Density-matrix bounds for boryldiazomethane (H₂BCHNN) as the N1–N2 bond stretches, (8e, 8o)

The model geometry is planar Cs, with these bond lengths in Å: N1–N2 1.12; C–N2 1.32; B–C 1.51; C–H1 1.08; B–H2 1.20; B–H3 1.20. Angles: N1–N2–C 180°, N2–C–B 119°, H1–C–B 128°, H2–B–C 119°, H3–B–C 120°. Dihedral: N2–C–B–H2 180°. From there N1–N2 is set to r = 1, 1.12, 1.3, 1.6, 1.9, 2.2 and 2.8 Å, the pieces moving rigidly. At each point H is the Coulomb Hamiltonian of 8 electrons in the 8 natural orbitals of a ¹A′ CASSCF/def2-SVP solution, with 10 inner orbitals (9 a′, 1 a″) kept full. This finite model is defined by its integrals in double precision, and its lower bounds say nothing about the continuum.

Orbitals at 1.12 Å (Cs labels; main atomic weights):
1 (a′): σ(C–N2); N2 2s 44%, C 2p 31%
2 (a′): σ(N1–N2); N1 2p 48%, N2 2p 37%
3 (a″): π(N1–N2); N1 2p 56%, N2 2p 41%
4 (a′): in-plane π(N1–N2); N2 2p 53%, N1 2p 45%
5 (a′): in-plane π*(N1–N2); N1 2p 53%, N2 2p 42%
6 (a″): π*(N1–N2, C–N2); N2 2p 41%, N1 2p 40%
7 (a′): σ*(N1–N2); N2 2s 33%, N1 2p 31%, N1 2s 16%
8 (a′): σ*(C–N2); C 2p 39%, N2 2p 24%, C 2s 18%

E(r) is H's lowest singlet eigenvalue, in millihartree (mEh) from −172.987 hartree. The correlation energy will mean its depth below the restricted Hartree–Fock solution of H that is reached from Φ, the closed-shell determinant of these orbitals with most weight in that state. How do the lower bounds hold up along this path, and do MP2 or coupled cluster fall below them?

Energy bounds are rounded outwards (lower ones down, upper ones up), and MP2, CCSD and CCSD(T) energies towards E. The bounds' gaps, and the percentages that follow, come from the printed numbers.

⟨H⟩ is linear in the one- and two-electron density matrices (the moments), so its minimum under conditions that every state obeys is a lower bound, here certified in interval arithmetic. The minimizing moments are called the optimum. With annihilators a, occupations n = a†a and their total N, ⟨B†B⟩ ≥ 0 for any linear combination B of monomials aa (D), a†a† (Q) or a†a (G). For aaa (T1) or a†aa (T2), the three-electron terms cancel in ⟨B†B + BB†⟩ ≥ 0. The moments are spin-invariant, and obey the sum rules ⟨X(N − 8)⟩ = ⟨XS_z⟩ = 0 for X = 1 or a†a.

Full CI gives the trial state Ψ (¹A′), which is numerically exact, so the gaps below are the lower bounds' own slack.
r | natural occupations | weight of Φ | correlation energy | E ≤
1 Å | 1.99 1.99 1.96 1.96 0.04 0.04 0.01 0.01 | 0.95 | 134 | −106.911
1.12 Å | 1.99 1.98 1.95 1.94 0.06 0.05 0.02 0.01 | 0.93 | 155 | −156.091
1.3 Å | 1.99 1.97 1.92 1.89 0.11 0.08 0.04 0.01 | 0.89 | 185 | −105.316
1.6 Å | 1.99 1.93 1.86 1.77 0.24 0.14 0.08 0.01 | 0.79 | 206 | 32.03
1.9 Å | 1.99 1.88 1.84 1.56 0.45 0.15 0.13 0.01 | 0.68 | 217 | 125.42
2.2 Å | 1.99 1.91 1.76 1.29 0.71 0.25 0.08 0.01 | 0.54 | 230 | 168.55
2.8 Å | 1.99 1.98 1.18 1.06 0.94 0.82 0.01 0.01 | 0.31 | 292 | 165.749

Lower bounds, with each gap as a share of the correlation energy:
r | DQ | DQG | DQG+T1 | DQG+T1+T2
1 Å | −796 (514%) | −118.67 (8.8%) | −110.95 (3.0%) | −107.453 (0.40%)
1.12 Å | −986 (535%) | −170.22 (9.1%) | −161.63 (3.6%) | −156.978 (0.57%)
1.3 Å | −1171 (576%) | −124.29 (10%) | −113.98 (4.7%) | −106.993 (0.91%)
1.6 Å | −1414 (702%) | 3.0 (14%) | 17.16 (7.2%) | 28.39 (1.8%)
1.9 Å | −1599 (795%) | 90.7 (16%) | 107.35 (8.3%) | 120.89 (2.1%)
2.2 Å | −1754 (836%) | 140.6 (12%) | 155.94 (5.5%) | 165.59 (1.3%)
2.8 Å | −1920 (714%) | 157.07 (3.0%) | 163.46 (0.78%) | 165.608 (0.048%)
mean seconds | 0.2 | 0.3 | 0.6 | 4.6

Next is the DQG optimum, uncertified. An eigenvalue is the least value of a condition's mean square over B with coefficients of norm 1 (– if above −10⁻⁵). At 2.2 Å and 2.8 Å another singlet is so close that the optimum may resemble a mixture of states.
r | DQG gap | largest difference from Ψ's occupations | T1 eigenvalue | T2 eigenvalue | gap closed by T1
1 Å | 11.759 | 0.0050 | −0.0046 | −0.0062 | 66%
1.12 Å | 14.129 | 0.0078 | −0.0057 | −0.0077 | 61%
1.3 Å | 18.974 | 0.016 | −0.0079 | −0.011 | 54%
1.6 Å | 29.03 | 0.028 | −0.020 | −0.028 | 49%
1.9 Å | 34.72 | 0.052 | −0.031 | −0.043 | 48%
2.2 Å | 27.95 | 0.082 | −0.049 | −0.059 | 55%
2.8 Å | 8.679 | 0.030 | −0.10 | −0.12 | 74%

At 1.12 Å, Ψ has the leading weights |22220000⟩ 0.929, |22111100⟩ 0.017, |22202000⟩ 0.016 (digits are occupations of that point's natural orbitals, in order). The DQG optimum violates T2, for example on orbitals 1 [σ(C–N2)], 4 [in-plane π(N1–N2)], 5 [in-plane π*(N1–N2)] and 8 [σ*(C–N2)]. Take B₁ = a†₄↓a₅↓a₁↑ and B₂ = a†₁↓a₈↓a₁↑ (braces are anticommutators).
rounded mean of | Ψ | DQG
{B₁†, B₁} = n₁↑(1−n₄↓)n₅↓ + (1−n₁↑)n₄↓(1−n₅↓) = n₄↓ − n₁↑n₄↓ + n₁↑n₅↓ − n₄↓n₅↓ | 0.0331 | 0.0310
{B₂†, B₂} = n₁↑(1−n₁↓)n₈↓ + (1−n₁↑)n₁↓(1−n₈↓) | 0.0030 | 0.0005
{B₁†, B₂} = −[n₁↑ + (1−n₁↑)]a†₁↓a†₅↓a₈↓a₄↓ = −a†₁↓a†₅↓a₈↓a₄↓ | 0.0061 | 0.0074
In the last column the cross term's size exceeds the Cauchy–Schwarz limit √(0.0310×0.0005) = 0.0039. For B = B₁ − 3B₂, ⟨B†B + BB†⟩ = 0.0310 + 9×0.0005 − 6×0.0074 = −0.0089, against 0.0235 in Ψ. Alone, this 2×2 block gives E ≥ −170.03, closing 1.3% of the gap.

That optimum also violates T1, for example on orbitals 1 [σ(C–N2)], 5 [in-plane π*(N1–N2)] and 8 [σ*(C–N2)]. For B = a₈↑a₅↑a₁↓, {B†, B} = n₁↓n₅↑n₈↑ + (1−n₁↓)(1−n₅↑)(1−n₈↑) = 1 − n₁↓ − n₅↑ − n₈↑ + n₁↓n₅↑ + n₁↓n₈↑ + n₅↑n₈↑ has the mean 0.0018 in Ψ, but −0.0015 in that optimum. Alone, this inequality gives E ≥ −170.18, closing 0.3% of the gap.

At 1.9 Å, where the DQG gap is largest in mEh, Ψ has the leading weights |22220000⟩ 0.677, |22202000⟩ 0.150, |22111100⟩ 0.039. The DQG optimum violates T1, for example on orbitals 3 [π(N1–N2)], 6 [π*(N1–N2, C–N2)] and 7 [σ*(N1–N2)]. Take B₁ = a₇↓a₇↑a₆↑ and B₂ = a₆↑a₃↓a₃↑.
rounded mean of | Ψ | DQG
{B₁†, B₁} = n₆↑n₇↑n₇↓ + (1−n₆↑)(1−n₇↑)(1−n₇↓) = 1 − n₆↑ − n₇↑ − n₇↓ + n₆↑n₇↑ + n₆↑n₇↓ + n₇↑n₇↓ | 0.860 | 0.880
{B₂†, B₂} = n₃↑n₃↓n₆↑ + (1−n₃↑)(1−n₃↓)(1−n₆↑) | 0.009 | −0.002
{B₁†, B₂} = [n₆↑ + (1−n₆↑)]a†₇↑a†₇↓a₃↓a₃↑ = a†₇↑a†₇↓a₃↓a₃↑ | −0.070 | −0.098
The last column's −0.002 for B₂ is already impossible, and the cross term makes it worse. For B = B₁ + 6B₂, ⟨B†B + BB†⟩ = 0.880 − 36×0.002 − 12×0.098 = −0.368, against 0.344 in Ψ. Alone, this 2×2 block gives E ≥ 91.0, closing 0.9% of the gap.

That optimum also violates T2, for example on orbitals 2 [σ(N1–N2)], 6 [π*(N1–N2, C–N2)] and 7 [σ*(N1–N2)]. Take B₁ = a†₆↓a₇↑a₂↓ and B₂ = a†₆↑a₇↑a₂↑.
rounded mean of | Ψ | DQG
{B₁†, B₁} = n₂↓(1−n₆↓)n₇↑ + (1−n₂↓)n₆↓(1−n₇↑) = n₆↓ − n₂↓n₆↓ + n₂↓n₇↑ − n₆↓n₇↑ | 0.027 | 0.010
{B₂†, B₂} = n₂↑(1−n₆↑)n₇↑ + (1−n₂↑)n₆↑(1−n₇↑) | 0.020 | −0.001
{B₁†, B₂} = −[n₇↑ + (1−n₇↑)]a†₂↓a†₆↑a₆↓a₂↑ = −a†₂↓a†₆↑a₆↓a₂↑ | −0.007 | −0.015
The last column's −0.001 for B₂ is already impossible, and the cross term makes it worse. For B = B₁ + B₂, ⟨B†B + BB†⟩ = 0.010 − 0.001 − 2×0.015 = −0.021, against 0.033 in Ψ. Alone, this 2×2 block gives E ≥ 91.0, closing 0.9% of the gap.

At 2.8 Å, Ψ has the leading weights |22220000⟩ 0.311, |22202000⟩ 0.273, |22020200⟩ 0.214. The DQG optimum violates T1, for example on orbitals 3 [N1 2pπ] and 6 [N1 2p]. For B = a₆↑a₃↓a₃↑, {B†, B} = n₃↑n₃↓n₆↑ + (1−n₃↑)(1−n₃↓)(1−n₆↑) = 1 − n₃↑ − n₃↓ − n₆↑ + n₃↑n₃↓ + n₃↑n₆↑ + n₃↓n₆↑ has the rounded mean 0.000 in Ψ, but −0.031 in that optimum. Alone, this inequality gains next to nothing.

MP2, CCSD (iterated from the CISD amplitudes) and CCSD(T) are floating-point values for the same H, on the restricted Hartree–Fock solution that Φ relaxes to. A value below a lower bound is marked with the first rung that shows it. A ? means that the printed bounds do not decide. Unmarked values lie above E.
r | HOMO–LUMO gap (hartree) | MP2 | CCSD | CCSD(T)
1 Å | 1.07 | −100.9 | −105.81 | −106.00
1.12 Å | 0.88 | −153.4 | −154.10 | −154.46
1.3 Å | 0.68 | −100.6 | −100.9 | −102.6
1.6 Å | 0.51 | 98.6 | 42.8 | 29.2 ?
1.9 Å | 0.37 | 196.3 | 144.6 | 113.7 < DQG+T1+T2
2.2 Å | 0.28 | 245.9 | 174.4 | 171.2
2.8 Å | 0.19 | 263.4 | 166.25 | 165.912
CCSD(T) is below this H's exact energy at 1.9 Å, by at least 120.89 − 113.7 = 7.19 mEh (3.3% of the correlation energy).

One point's lower bound and another's upper bound enclose E(2.8 Å) − E(1.12 Å), which the trial energies put at 321.84.
conditions | at least | at most | width over that
DQG | 157.07 − (−156.091) = 313.161 | 165.749 − (−170.22) = 335.969 | 7.1%
DQG+T1 | 163.46 − (−156.091) = 319.551 | 165.749 − (−161.63) = 327.379 | 2.4%
DQG+T1+T2 | 165.608 − (−156.091) = 321.699 | 165.749 − (−156.978) = 322.727 | 0.32%
DQG proves that 1.12 Å is the lowest of these points in this orbital space, whereas DQ cannot rule out 1 Å, 1.3 Å, 1.6 Å, 1.9 Å, 2.2 Å or 2.8 Å.